SU(4) electrons at fillings 1/3, 2/3 and 5/3 of the n = 2 Landau level, with Rytova–Keldysh screening

Electrons with four degenerate flavours on the infinite plane are confined to the n = 2 Landau level, with ν particles per flux quantum. Lengths are in magnetic lengths ℓ, and energies in e²/ℓ. The sheet is polarizable, with screening length 0.5. The pair potential is v(r) = ∫₀^∞ exp(−z) dz/√(r² + 0.25z²), with transform v̂(k) = 2π/(k(1 + 0.5k)). The level's form factor is F = 1 − x + (1/8)x², with x = k². We bound ε, the least interaction energy per particle less the uniform mean field, over all flavour states, in this projected model.

Bounds are rounded outwards: lower ones and their terms down, and upper ones (the trial states' energies) up. Gaps and percentages come from the printed numbers.

The guiding centres Rⱼ have a structure factor s = ⟨|Σⱼ exp(ik·Rⱼ)|²⟩/N ≥ 0, averaged over angles and without the mean density's peak. Write x = k² and [f] = ∫s f exp(−x/2) dx. A particle has on average aₘ = 2ν − 2(−1)ᵐ + [Lₘ] ≥ 0 partners of relative angular momentum m, with Laguerre's Lₘ(x). Swapping a pair's flavours gives −(−1)ᵐ, so the SU(4) generators' structure factor, also nonnegative, has moments [Lₘ]′ = 15/2 − (5/4)aₘ for even m and −15/2 + (3/4)aₘ for odd m. With U = (1 − x + (1/8)x²)² v̂/(4π), ε = ε₀ + [U]/2, where ε₀ = −½∫U exp(−x/2) dx = −0.2860381, rounded down. Since s ≥ 0, any W ≤ U has [W] ≤ [U], and any Y ≥ 0 has [Y] ≥ 0. A certificate is a W whose moment the constraints bound from below. Interval arithmetic proves each inequality for all x > 0.

ν = 1/3.
W = 0.033045L₀ − 0.0000075L₁ + 0.0177475L₂ + 0.0083925L₃ + 0.0242475L₄ + 0.0057425L₅ = 0.0891675 − 0.1863675x + 0.245835x²/2 − 0.1628075x³/6 + 0.05296x⁴/24 − 0.0057425x⁵/120 ≤ U
Y = 0.00002L₀ − 0.00001L₁ + 0.00001L₂ − 0.00001L₃ + 0.00001L₄ − 0.00001L₅ = 0.00001 + 0.00003x − 0.00006x²/2 + 0.00007x³/6 − 0.00004x⁴/24 + 0.00001x⁵/120 ≥ 0

x | 0.5 | 1.2 | 2.5 | 4 | 6.2 | 9.5 | 14.3
U | 0.1474 | 0.0001 | 0.0912 | 0.1250 | 0.0140 | 0.4938 | 6.876
W | 0.0235 | 0.0001 | 0.0490 | 0.0897 | 0.0139 | 0.4180 | 6.871
Y | 0.00002 | 0.00002 | 0.00002 | 0.0001 | 0.0001 | 0.0005 | 0.0086

So [W] − [Y]′ = 0.1213 − 0.178335ν + 0.03307a₀ + 0.01776a₂ + 0.0084a₃ + 0.02426a₄ + 0.00575a₅, and ε ≥ −0.28604 + 0.03092 = −0.25512.

ν = 2/3.
W = 0.0182L₀ + 0.01165L₂ + 0.01749L₄ + 0.00244L₅ = 0.04978 − 0.10546x + 0.14099x²/2 − 0.09436x³/6 + 0.02969x⁴/24 − 0.00244x⁵/120 ≤ U

x | 0.5 | 1.2 | 2.5 | 4 | 7.3 | 9.5 | 20
U | 0.1474 | 0.0001 | 0.0912 | 0.1250 | 0.0103 | 0.4938 | 33.20
W | 0.0128 | 0.0001 | 0.0273 | 0.0452 | 0.0102 | 0.4292 | 33.19

So [W] = 0.0898 − 0.09956ν + 0.0182a₀ + 0.01165a₂ + 0.01749a₄ + 0.00244a₅, and ε ≥ −0.28604 + 0.01171 = −0.27433.

ν = 5/3. No short certificate was found that gains much.

Upper bounds come from Hartree–Fock states with full flavours and one partly filled. Uniform occupation f of a flavour gives its particles fε₀.

State | ν = 1/3 | ν = 2/3 | ν = 5/3
uniform occupation | −0.0953 | −0.1906 | −0.2478
stripes | −0.2216 (period 6.2) | −0.2538 (period 6.2) | −0.2731 (period 6.2)
triangular Wigner crystal | −0.2130 | −0.2495 (of holes) | −0.2714 (of holes)
triangular crystal of 2-particle bubbles | −0.2306 | −0.2583 (of holes) | −0.2749 (of holes)
triangular crystal of 3-particle bubbles | −0.2251 | −0.2555 (of holes) | −0.2738 (of holes)
triangular crystal of 4-particle bubbles | −0.2046 | −0.2453 (of holes) | −0.2697 (of holes)

Optimized lower bounds follow, first from the pair constraints up to a given m, and last with one group of them left out.

Constraints | ν = 1/3 | ν = 2/3 | ν = 5/3 | Time
s ≥ 0 alone | −0.2861 | −0.2861 | −0.2861 | –
m ≤ 1 | −0.2861 | −0.2861 | −0.2861 | 0.1 s
m ≤ 3 | −0.2861 | −0.2861 | −0.2861 | 0.1 s
m ≤ 5 | −0.2549 | −0.2744 | −0.2861 | 0.2 s
m ≤ 7 | −0.2530 | −0.2744 | −0.2861 | 0.2 s
m ≤ 11 | −0.2530 | −0.2743 | −0.2861 | 0.1 s
m ≤ 15 | −0.2529 | −0.2743 | −0.2861 | 0.2 s
m ≤ 19 | −0.2529 | −0.2743 | −0.2861 | 0.3 s
m ≤ 18 without aₘ ≥ 0 | −0.2861 | −0.2861 | −0.2861 | –
m ≤ 19 without the flavour channel | −0.2529 | −0.2743 | −0.2861 | –

With gaps relative to the best trial energy:
At ν = 1/3, −0.2529 ≤ ε ≤ −0.2306 (9.7%); at maximal polarization, the pair constraints of the one partly filled flavour give ε ≥ −0.2525.
At ν = 2/3, −0.2743 ≤ ε ≤ −0.2583 (6.2%); at maximal polarization, the pair constraints of the one partly filled flavour give ε ≥ −0.2693.
At ν = 5/3, −0.2861 ≤ ε ≤ −0.2749 (4.1%); at maximal polarization, the pair constraints of the one partly filled flavour give ε ≥ −0.2794.

The first amplitudes at the relaxations' optima are uncertified, and 0 means under 0.0005. They're left out for ν = 5/3.

m | 0 | 1 | 2 | 3 | 4 | 5 | 6 | 7
pseudopotential Vₘ | 0.436 | 0.343 | 0.332 | 0.297 | 0.289 | 0.247 | 0.220 | 0.201
ν = 1/3: aₘ with pair constraints | 0 | 1.24 | 0 | 0 | 0 | 0 | 0 | 0
in the best trial state | 0 | 1.04 | 0 | 0.38 | 0 | 1.08 | 0 | 1.63
ν = 2/3: aₘ with pair constraints | 0 | 2.75 | 0 | 1.93 | 0 | 0 | 3.77 | 1.84
in the best trial state | 0 | 2.52 | 0 | 2.19 | 0 | 2.54 | 0 | 2.81